Limits on short-range order in an alloy on the ABC-stacked kagome lattice

The infinite ABC-stacked kagome lattice has sites (3,0,0), (1,1,0), (0,1,1), repeated with periods (2,0,1), (0,2,−1) and (−2,2,1), with metric R² = x² + xy + y² + 4z². A fraction θ of the sites hold solute atoms (n = 1), and the rest host atoms (n = 0). Each symmetry class of pairs has a mean P = ⟨nᵢnⱼ⟩ and a Warren–Cowley parameter α = (P − θ²)/(θ − θ²).

class | R² | example | pairs per site
1 | 3 | (3,0,0) to (1,1,0) | 2
2 | 5 | (1,1,0) to (0,1,1) | 2
3 | 8 | (−2,1,0) to (0,1,1) | 2
3′ | 8 | (0,3,0) to (0,1,1) | 1

Bound α₃′ from both sides, over all arrangements with (θ, α₁, α₂, α₃) = (1/2, 0.8, 0.15, −0.05), (1/5, 0.25, −0.2, 0.05) or (1/2, −0.25, 0.1, −0.25).

An inequality that holds in every state of a small cluster can be averaged over all the cluster's symmetry images. That makes it a linear constraint on the moments (θ, P₁, P₂, P₃, P₃′) in any configuration, periodic or not. Below, a, b, c, … are the values on a cluster's sites, in order, and brackets give the classes of their pairs. Coexisting domains of periodic structures attain any weighted mean of their moments.

For (1/2, 0.8, 0.15, −0.05), P = (1 + α)/4.
On the equilateral triangle a (2,−1,0), b (3,0,0), c (1,1,0) [all pairs in class 1], the integer N = a+b+c has ⟨N⟩ = 3θ and ⟨N²⟩ = 3θ + 6P₁, so (N−1)(N−2) ≥ 0 gives L₁ = 1 − 3θ + 3P₁ ≥ 0.
P₁ = (3θ + L₁ − 1)/3 ≥ 1/6, so α₁ ≥ −1/3. Let I be solute atoms only where y ≡ 0 mod 2 (3-site cell, space group C2/m), with moments (1/3, 0, 0, 1/3, 1/3). Let II be host atoms only where x ≡ 0 mod 2 (3-site cell, space group C2/m), with moments (2/3, 1/3, 1/3, 2/3, 2/3). The mixture (1/2) I + (1/2) II attains it.
On (3,0,0), (1,1,0) [in class 1], L₂ = ⟨a(1−b)⟩ = θ − P₁ ≥ 0.
P₁ = θ − L₂ ≤ 1/2, so α₁ ≤ 1. Let III be the pure host, with moments (0, 0, 0, 0, 0). Let IV be the pure solute, with moments (1, 1, 1, 1, 1). The mixture (1/2) III + (1/2) IV attains it.

Now fix α₁ = 0.8, so that P₁ = 9/20.
On the triangle a (1,1,0), b (0,1,1), c (1,2,1) [bc in class 1; ab, ac in 2], (a+b+c−1)(a+b+c−2) ≥ 0 gives L₃ = 1 − 3θ + P₁ + 2P₂ ≥ 0.
P₂ = (3θ + L₃ − 1 − P₁)/2 ≥ 1/40, so α₂ ≥ −9/10. Let V be solute atoms only where z ≡ 0 mod 2 (6-site cell, space group R-3m), with moments (1/2, 1/2, 0, 0, 0). The mixture (3/40) I + (17/20) V + (3/40) II attains it.
On the sites of L₃, (b+c−a)(b+c−a−1) ≥ 0 gives L₄ = θ + P₁ − 2P₂ ≥ 0.
P₂ = (θ + P₁ − L₄)/2 ≤ 19/40, so α₂ ≤ 9/10. Let VI be solute atoms only at (1,1,0), (1,2,1), with periods (2,2,0), (−2,4,0), (0,2,2) (6-site cell, space group C2/c), with moments (1/3, 0, 1/6, 0, 0). The mixture (2/5) III + (3/20) VI + (9/20) IV attains it.

Now fix α₂ = 0.15, so that P₁ = 9/20 and P₂ = 23/80.
On (2,−1,0), (1,1,0), (0,1,1) [ab in 1; bc in 2; ac in 3], (a−b+c)(a−b+c−1) ≥ 0 gives L₅ = θ − P₁ − P₂ + P₃ ≥ 0.
P₃ = P₁ + P₂ + L₅ − θ ≥ 19/80, so α₃ ≥ −1/20. Let VII be solute atoms only where x + z ≡ 0 mod 2 (6-site cell, space group C2/m), with moments (1/2, 1/6, 1/3, 0, 0). The mixture (19/80) III + (3/20) VII + (3/8) V + (19/80) IV attains it.
On the sites of L₅, (b+c−a)(b+c−a−1) ≥ 0 gives L₆ = θ − P₁ + P₂ − P₃ ≥ 0.
P₃ = θ − P₁ + P₂ − L₆ ≤ 27/80, so α₃ ≤ 7/20. The mixture (23/80) III + (13/40) V + (3/20) II + (19/80) IV attains it.

Now fix α₃ = −0.05, so that P₁ = 9/20, P₂ = 23/80 and P₃ = 19/80.
On (1,1,0), (0,3,0), (0,1,1) [ab in 1; ac in 2; bc in 3′], (b+c−a)(b+c−a−1) ≥ 0 gives L₇ = θ − P₁ − P₂ + P₃′ ≥ 0.
P₃′ = P₁ + P₂ + L₇ − θ ≥ 19/80, so α₃′ ≥ −1/20. The mixture (19/80) III + (3/20) VII + (3/8) V + (19/80) IV attains it.
On the sites of L₇, (a−b+c)(a−b+c−1) ≥ 0 gives L₈ = θ − P₁ + P₂ − P₃′ ≥ 0.
P₃′ = θ − P₁ + P₂ − L₈ ≤ 27/80, so α₃′ ≤ 7/20. Let VIII be solute atoms only at (1,1,0), (−1,2,0), (0,3,0), (3,3,0), (0,1,1), (1,2,1), with periods (4,0,−1), (4,−4,1), (0,4,1) (12-site cell, space group R-3m), with moments (1/2, 1/4, 1/4, 0, 1/2). The mixture (19/80) III + (1/5) VIII + (13/40) V + (19/80) IV attains it. These bounds on α₃′ span 20% of a lone pair's range, −1 to 1.

For (1/5, 0.25, −0.2, 0.05), P = (1 + 4α)/25, so P₁ = 2/25, P₂ = 1/125 and P₃ = 6/125.
Trivially P₃′ ≥ 0, so α₃′ ≥ −1/4. Let IX be solute atoms only where x + 2z ≡ 0 mod 4 (6-site cell, space group C2/m), with moments (1/6, 0, 0, 1/6, 0). Let X be solute atoms only at (1,1,0), (0,3,0), with periods (2,2,0), (−2,4,0), (0,2,2) (6-site cell, space group C2/m), with moments (1/3, 1/6, 0, 0, 0). The mixture (7/25) III + (36/125) IX + (6/125) VI + (42/125) X + (6/125) V attains it.
P₃′ = θ − P₁ + P₂ − L₈ ≤ 16/125, so α₃′ ≤ 11/20. Let XI be solute atoms only at (1,−2,0), (1,1,0), (3,−2,1), (−1,3,1), (2,3,1), (2,1,2), with periods (4,0,2), (0,4,−2), (−4,4,2) (24-site cell, space group R-3c), with moments (1/4, 0, 0, 0, 1/4). The mixture (53/125) III + (32/125) XI + (18/125) I + (4/125) VIII + (18/125) V attains it. These bounds on α₃′ span 64% of a lone pair's range, −1/4 to 1.

For (1/2, −0.25, 0.1, −0.25), P = (1 + α)/4, so P₁ = 3/16, P₂ = 11/40 and P₃ = 3/16.
On a (1,1,0), b (−1,2,0), c (0,3,0), d (0,1,1), e (1,2,1) [ab, ac, bc, de in 1; ad, ae, bd, ce in 2; be, cd in 3′], N = a+b+c+d+e has ⟨N⟩ = 5θ and ⟨N²⟩ = 5θ + 8P₁ + 8P₂ + 4P₃′, so (N−2)(N−3) ≥ 0 gives L₉ = 3 − 10θ + 4P₁ + 4P₂ + 2P₃′ ≥ 0.
P₃′ = (10θ + L₉ − 3 − 4P₁ − 4P₂)/2 ≥ 3/40, so α₃′ ≥ −7/10. Let XII be solute atoms only at (3,0,0), (0,1,1), (1,0,2), with periods (2,0,1), (−2,2,1), (0,4,−2) (6-site cell, space group P-1), with moments (1/2, 1/6, 1/6, 1/2, 1/3). Let XIII be solute atoms only at (2,−1,0), (3,0,0), (1,1,0), (3,3,0), (3,−2,1), (1,−1,1), (0,1,1), (3,1,1), (1,2,1), (1,0,2), (2,1,2), (0,3,3), with periods (4,0,2), (0,4,−2), (−4,4,2) (24-site cell, space group R-3m), with moments (1/2, 1/4, 1/4, 1/2, 0). The mixture (9/40) XII + (3/5) VII + (3/20) XIII + (1/40) V attains it.
On the sites of L₉, N = a+b+c−d−e has ⟨N⟩ = θ and ⟨N²⟩ = 5θ + 8P₁ − 8P₂ − 4P₃′, so N(N−1) ≥ 0 gives L₁₀ = θ + 2P₁ − 2P₂ − P₃′ ≥ 0.
P₃′ = θ + 2P₁ − 2P₂ − L₁₀ ≤ 13/40, so α₃′ ≤ 3/10. Let XIV be solute atoms only at (1,1,0), (1,−1,1), (−1,0,1), (1,0,2), (0,3,3), (0,1,4), with periods (−2,4,0), (2,0,−2), (4,0,2) (12-site cell, space group P2/c), with moments (1/2, 1/6, 1/6, 1/6, 1/2). Let XV be host atoms only at (1,1,0), (0,1,1), with periods (2,2,0), (−2,4,0), (0,2,2) (6-site cell, space group C2/c), with moments (2/3, 1/3, 1/2, 1/3, 1/3). The mixture (57/160) VI + (3/80) XIV + (1/4) VIII + (3/16) II + (27/160) XV attains it. These bounds on α₃′ span 50% of a lone pair's range, −1 to 1.

The searches whose results were kept took 0.04 s, with candidate clusters and inequalities already listed.